Bottom of the lowest band, from local energies, in a simple cubic lattice with space group Pm3̄n

A particle in the infinite continuum has H = −∇² + V, where

V = 0.8 C₁ + 0.8 C₂ + 0.8 C₃
C₁ = cos(x + y) + cos(x − y) + cyclic
C₂ = cos 2x cos y − cos 2x cos z + cyclic
C₃ = cos 2x cos y cos z + cyclic

Lengths are in units of a/2π and energies of (2πħ/a)²/2m, for a cube of side a. Reciprocal vectors G = (h, j, l) have integer entries, and |G|² = h² + j² + l². Bound the least energy E₀, which is measured from V's mean. “+ cyclic” adds the two images, under x → y → z → x, of all the terms before it in its sum.

Bounds are rounded outwards (lower ones down, upper ones up). Percentages come from the printed numbers.

Term by term V ≥ −(0.8×6 + 0.8×6 + 0.8×3) = −12, and subdividing the cell proves V ≥ v = −4.01. To improve on E₀ ≥ −4.01, write H = (∇ + ∇S)†·(∇ + ∇S) + ε, with S real and periodic. Here ε = V + ∇²S − |∇S|² is the local energy of exp(−S). The first term is nonnegative and annihilates exp(−S), so min ε ≤ E₀ ≤ max ε (Barta).

Build S from C₁, C₂ and C₃. Each symmetrized wave C below has −∇²C = tC, so its coefficient in ∇Cᵢ·∇Cⱼ is that in CᵢCⱼ times (tᵢ + tⱼ − t)/2.

wave | t | size at most
C₁ | 2 | 6
C₂ | 5 | 6
C₃ | 6 | 3
C₄ = cos 2x + cos 2y + cos 2z | 4 | 3
C₅ = cos(2x + 2y) + cos(2x − 2y) + cyclic | 8 | 6
C₆ = cos 3x cos y + cos 3x cos z + cyclic | 10 | 6
C₇ = cos 2x cos 2y cos 2z | 12 | 1
C₈ = cos 3x cos 2y − cos 3x cos 2z + cyclic | 13 | 6
C₉ = cos 3x cos 2y cos z + cos 3x cos y cos 2z + cyclic | 14 | 6
C₁₀ = cos 4x + cos 4y + cos 4z | 16 | 3
C₁₁ = cos 4x cos y − cos 4x cos z + cyclic | 17 | 6
C₁₂ = cos 4x cos y cos z + cyclic | 18 | 3
C₁₃ = cos(3x + 3y) + cos(3x − 3y) + cyclic | 18 | 6
C₁₄ = cos 4x cos 2y + cos 4x cos 2z + cyclic | 20 | 6
C₁₅ = cos 4x cos 2y cos z − cos 4x cos y cos 2z + cyclic | 21 | 6
C₁₆ = cos 3x cos 3y cos 2z + cyclic | 22 | 3
C₁₇ = cos 4x cos 2y cos 2z + cyclic | 24 | 3

C₁² = 3 + 2 C₁ + 2 C₄ + 4 C₃ + (1/2) C₅, so |∇C₁|² = 6 + 2 C₁ − 4 C₃ − C₅
C₁C₂ = −(3/2) C₂ + (1/2) C₈, so ∇C₁·∇C₂ = −(3/2) C₂ − (3/2) C₈
C₁C₃ = (1/2) C₁ + (1/2) C₄ + C₃ + (1/2) C₅ + (1/2) C₆ + (3/2) C₇ + (1/2) C₉, so ∇C₁·∇C₃ = (3/2) C₁ + C₄ + C₃ − (1/2) C₆ − 3 C₇ − (3/2) C₉
C₂² = 3/2 − (3/4) C₁ + (1/2) C₄ + 2 C₃ − (1/2) C₅ − (1/2) C₆ − 3 C₇ + C₉ + (1/2) C₁₀ − C₁₂ − (1/4) C₁₃ + (1/4) C₁₄, so |∇C₂|² = 15/2 − 3 C₁ + (3/2) C₄ + 4 C₃ − (1/2) C₅ + 3 C₇ − 2 C₉ − (3/2) C₁₀ + 4 C₁₂ + C₁₃ − (5/4) C₁₄
C₂C₃ = (1/2) C₂ − (1/4) C₈ − (1/4) C₁₁ + (1/4) C₁₅, so ∇C₂·∇C₃ = (3/2) C₂ + (1/4) C₈ + (3/4) C₁₁ − (5/4) C₁₅
C₃² = 3/8 + (1/8) C₁ + (1/4) C₄ + (1/4) C₃ + (1/16) C₅ + (1/4) C₆ + (1/4) C₉ + (1/8) C₁₀ + (1/8) C₁₃ + (1/8) C₁₄ + (1/4) C₁₆ + (1/8) C₁₇, so |∇C₃|² = 9/4 + (5/8) C₁ + C₄ + (3/4) C₃ + (1/8) C₅ + (1/4) C₆ − (1/4) C₉ − (1/4) C₁₀ − (3/8) C₁₃ − (1/2) C₁₄ − (5/4) C₁₆ − (3/4) C₁₇

For S = s₁C₁ + s₂C₂ + s₃C₃, ε has mean −6 s₁² − 7.5 s₂² − 2.25 s₃², and its terms include C₁ times 0.8 − 2 s₁ − 2 s₁² − 3 s₁s₃ + 3 s₂² − 0.625 s₃², C₂ times 0.8 − 5 s₂ + 3 s₁s₂ − 3 s₂s₃ and C₃ times 0.8 − 6 s₃ + 4 s₁² − 2 s₁s₃ − 4 s₂² − 0.75 s₃².

The coefficients 0.4, 0.16 and 2/15 would make ∇²S cancel V. Tuned for a term-by-term estimate, S = 0.28 C₁ + 0.15 C₂ + 0.15 C₃ gives
ε = −0.689775 + 0.0106375 C₁ + 0.1085 C₂ + 0.022725 C₃ − 0.14025 C₄ + 0.0868375 C₅ + 0.036375 C₆ + 0.1845 C₇ + 0.11475 C₈ + 0.176625 C₉ + 0.039375 C₁₀ − 0.03375 C₁₁ − 0.09 C₁₂ − 0.0140625 C₁₃ + 0.039375 C₁₄ + 0.05625 C₁₅ + 0.028125 C₁₆ + 0.016875 C₁₇.
The waves add up to at most 5.2596 in size, so E₀ ≥ −5.950, which is no better than v.

Tuned for the true minimum, S = 0.25 C₁ + 0.13 C₂ + 0.097 C₃ gives
ε = −0.52292025 + 0.147069375 C₁ + 0.20967 C₂ + 0.34484325 C₃ − 0.083259 C₄ + 0.069773875 C₅ + 0.02189775 C₆ + 0.0948 C₇ + 0.091195 C₈ + 0.10890225 C₉ + 0.02770225 C₁₀ − 0.018915 C₁₁ − 0.0676 C₁₂ − 0.013371625 C₁₃ + 0.0258295 C₁₄ + 0.031525 C₁₅ + 0.01176125 C₁₆ + 0.00705675 C₁₇.
Subdivision proves −1.210 ≤ ε ≤ 2.46 everywhere.

Since min ε is concave in S, it can be maximized numerically, and then proved by subdivision. The listed waves join S in order of their terms' sizes in the last ε above. The shortfall is measured from the upper end of −0.8011 ≤ E₀ ≤ −0.8010, which Ritz's method and a Schur complement give in 712 fully symmetric functions (the ground state is positive, so it has that symmetry).

waves in S | rounded coefficients of C₁, C₂, C₃ | E₀ ≥ | relative shortfall | time
C₁, C₂ and C₃ | 0.25, 0.13, 0.097 | −1.197 | 49% | 2.5 s
+ C₈, C₉ | 0.27, 0.15, 0.11 | −1.118 | 40% | 0.5 s
+ C₄, C₅, C₁₂ | 0.28, 0.15, 0.12 | −0.967 | 21% | 0.7 s
+ C₆, C₇, C₁₁, C₁₄, C₁₅ | 0.28, 0.16, 0.12 | −0.897 | 12% | 0.9 s
+ C₁₀, C₁₃, C₁₆, C₁₇ | 0.28, 0.16, 0.12 | −0.873 | 9.0% | 0.9 s

Add one wave to C₁, C₂ and C₃ and optimize again, for six of the 14 others. C₄ with a rounded coefficient of −0.040 gives E₀ ≥ −1.182 (removing 3.8% of the shortfall), C₅ with 0.0063 gives −1.165 (8.1%), C₈ with 0.0024 gives −1.185 (3.0%), C₉ with 0.0067 gives −1.184 (3.3%) and C₁₂ with −0.0051 gives −1.137 (15%). C₁₅ removes little or nothing.

Second-order perturbation theory gives −0.8²×3/2 − 0.8²×(3/2)/5 − 0.8²×(3/8)/6 ≈ −1.192, which is provably too low, by about 49% of |E₀|.